Casimir inequalities for the spin-½ Heisenberg orthogonal-dimer chain

Each cell n ∈ ℤ has spins aₙ, bₙ, cₙ and dₙ of length ½ (ħ = 1), and

H = Σₙ [aₙ·bₙ + aₙ·cₙ + bₙ·dₙ + cₙ·dₙ + 2 (bₙ·cₙ + dₙ·aₙ₊₁)].

Bound the ground-state energy per cell, e, in exact rationals by adding angular momenta.

Averaged over n, let x = ⟨aₙ·bₙ + aₙ·cₙ + bₙ·dₙ + cₙ·dₙ⟩/4, y = ⟨bₙ·cₙ⟩ and z = ⟨dₙ·aₙ₊₁⟩, so that e = 4x + 2y + 2z. A block here is two groups of spins, with one coupling inside each and one between them. The pairs in a group of total length A add up to [A(A + 1) − Σs(s + 1)]/2, and groups of lengths A ≥ B have a scalar product in [−B(A + 1), AB]. A block's lowest level, averaged over its images under the lattice's symmetries, is a linear inequality on the means, and a linear program combines these.

Single bonds give x ≥ −3/4, y ≥ −3/4 and z ≥ −3/4, so e ≥ −3 − 3/2 − 3/2 = −6.

Blocks of three spins:
- (a₁ + b₁ + c₁)² ≥ 3/4 (spin ½ or more) puts its three pairs' sum at or above (3/4 − 3×3/4)/2, so 2x + y ≥ −3/4 (the last optimum had −9/4).
Then e = 2(2x + y) + 2z ≥ −3/2 − 3/2 = −3. An optimal point is x = 0, y = −3/4, z = −3/4.

From above, take products of blocks in which two groups at full length are coupled to their least total spin. The projection theorem gives the moments, and a bond between blocks has their product. Periods of 1 and 2 cells were searched.
- Single spins, repeated every cell: point a₁, c₁ up and b₁, d₁ down. Then x = (−2×1/4 + 2×1/4)/4 = 0, y = −1/4 and z = −1/4, so e ≤ −1.
- Pairs, repeated every cell: couple b₁ with c₁ to a singlet, so that ⟨b₁·c₁⟩ = −3/4; likewise d₁ with a₂. Then x = 0, y = −3/4 and z = −3/4, so e ≤ −3.

The bounds meet: e = −3 exactly, and the last trial state is a ground state. Every ground state has z = −3/4 and 2x + y = −3/4.

With coupling J on the y and z bonds, e = 4x + Jy + Jz. Other blocks then matter too:
- a₁·(b₁ + c₁) ≥ −½×(1 + 1), so x ≥ −1/2.
- d₁·(b₁ + c₁ + a₂) ≥ −½×(3/2 + 1), so 2x + z ≥ −5/4.

J | optimal x, y, z | e ≥
0 to 1 | −1/2, 1/4, −1/4 | −2
1 to 2 | −1/4, −1/4, −3/4 | −1 − J
2 to 4 | 0, −3/4, −3/4 | −(3/2)J

The trial state that gave −3 now has energy −(3/2)J, so it is a ground state for 2 ≤ J ≤ 4.